Quantum bond vibrations in a C₁₆H₁₂²⁻ skeleton with one four-membered ring, one five-membered ring and one seven-membered ring

In a Su–Schrieffer–Heeger model without Coulomb terms, 18 π electrons in all, each of spin ½, move on 16 carbon atoms, bonded along 1–2–3–4–5–6–7–8–9–10–11–3, 4–7, 8–12–13–14–15–16–12. The one-electron matrix h has −t on each of the 18 bonds, and each t is the coordinate of its own untruncated oscillator, with the potential (t − 1)²/κ and the quantum ω. In units of an unstrained bond's hopping, κ = 1 and ω = 0.1. Enclose the ground energy E, counted from the free oscillators' zero-point energy.

Bounds are rounded outwards (lower ones down, upper ones up), and both terms of a bond's energy are rounded so as to lower it. The tables' gaps come from the printed numbers.

At t = 1, det(x + h) = x(x² + x − 1)(x¹³ − x¹² − 16x¹¹ + 15x¹⁰ + 95x⁹ − 82x⁸ − 261x⁷ + 201x⁶ + 337x⁵ − 220x⁴ − 182x³ + 94x² + 30x − 12). The occupied Hückel levels are −2.475, −2.110, −1.705, −1.560, −1.031, −0.618, −0.595, −0.312, 0, which before rounding give −20.813. A Lewis structure that doubles 1–2, 3–11, 4–7, 5–6, 8–12, 9–10, 13–14, at t = 2, gives E ≤ −7·3 = −21.

At any geometry the electrons' energy is at least −tr|X| + 2μ, with X = h − μ, and tr|X| ≤ tr(A + XA⁻¹X)/2 for every matrix A > 0. That is quadratic in the t's, so H lies above a set of softened harmonic oscillators. For μ = 0 and a diagonal A, each atom adds −A/2. A bond gains −ct², with c the mean of 1/A on its two atoms, and its ground energy is −c/(1 − κc) + (ω/2)(√(1 − κc) − 1).
A = 2.5, as in McClelland's bound, gives E ≥ −16·1.25 − 18(0.6667 + 0.0113) = −32.204. Better, take A = 1.9 on the one atom with one bond, 2.4 on the ten atoms with two bonds and 2.8 on the five atoms with three bonds:
one bond of type 1–2: c = 215/456, 1 − κc = 241/456, energy −0.8922 − 0.0137
six bonds of type 2–2: c = 5/12, 1 − κc = 7/12, energy −0.7143 − 0.0119
seven bonds of type 2–3: c = 65/168, 1 − κc = 103/168, energy −0.6311 − 0.0109
four bonds of type 3–3: c = 5/14, 1 − κc = 9/14, energy −0.5556 − 0.01
So E ≥ −(1·1.9 + 10·2.4 + 5·2.8)/2 − 1·0.9059 − 6·0.7262 − 7·0.642 − 4·0.5656 = −31.9695.

From above, relaxing the bonds to t = 1 + κp, with p the bond order, moves the levels to −3.76, −3.34, −2.69, −2.54, −1.80, −1.06, −1.04, −0.45, −0.22, at an elastic cost of 6.531. From the unrounded levels, that determinant gives E ≤ −27.258, and mixing in states with one phonon and one electron–hole pair gives E ≤ −27.336 (30 ms). The unrounded levels' HOMO–LUMO gap goes from 0.508 to 1.333. The tables give upper minus lower bound relative to the upper bound's gain over Hückel, here 6.523. The choice A = |X|, with μ at the Fermi level, makes the inequality exact at one geometry. At the relaxed one its diagonal is 1.83, 2.27, 2.40, 2.20, 1.94, 1.94, 2.21, 2.40, 2.04, 2.17, 2.05, 2.47, 2.17, 2.22, 2.22, 2.17. The first two rows are worked above, and the last bound is a separate certificate with a full matrix A.
A | E ≥ | gap
a number | −32.204 | 75%
by number of bonds | −31.9695 | 71%
|X| with every t ≈ 1.58 | no bound: the oscillators are unstable | undefined
|X| at the relaxed geometry | no bound: the oscillators are unstable | undefined
optimized (0.4 s) | −27.646 | 4.8%

The optimized A leaves frequencies of 0.09 to 0.80 times ω. Against the determinant it loses 0.388, 8.3% of that in the potential's minimum and 91.7% in zero-point energy, while the phonon admixture gains 0.078. Uncertified:
bonds | Hückel p | relaxed t | mean t in the lower bound
1–2 | 0.90 | 1.94 | 1.91
2–3 | 0.42 | 1.33 | 1.36
3–4 | 0.61 | 1.64 | 1.59
3–11 | 0.55 | 1.57 | 1.56
4–5, 6–7 | 0.59 | 1.64 | 1.57
4–7 | 0.21 | 1.06 | 1.16
5–6 | 0.51 | 1.53 | 1.56
7–8 | 0.61 | 1.63 | 1.59
8–9 | 0.55 | 1.58 | 1.57
8–12 | 0.41 | 1.34 | 1.35
9–10 | 0.65 | 1.65 | 1.63
10–11 | 0.65 | 1.66 | 1.65
12–13, 12–16 | 0.59 | 1.60 | 1.59
13–14, 15–16 | 0.67 | 1.67 | 1.67
14–15 | 0.62 | 1.62 | 1.62

one change | range of relaxed t | E ≥, relaxed A | E ≥, optimized A | E ≤ | gap
ω = 0.03 | as above | unstable | −27.394 | −27.282 | 1.7%
ω = 0.3 | as above | unstable | −28.325 | −27.469 | 13%
ω = 0.5 | as above | unstable | −28.955 | −27.582 | 20%
ω = 1 | as above | unstable | −30.391 | −27.805 | 37%
κ = 0.1 | 1.02 to 1.09 | −21.501 | −21.501 | −21.461 | 6.2%
κ = 0.2 | 1.04 to 1.18 | −22.187 | −22.186 | −22.110 | 5.9%
κ = 0.3 | 1.05 to 1.27 | −22.871 | −22.868 | −22.759 | 5.6%
κ = 1.2 | 1.04 to 2.13 | unstable | −29.029 | −28.653 | 4.8%
κ = 1.5 | 1.00 to 2.43 | unstable | −31.124 | −30.636 | 5.0%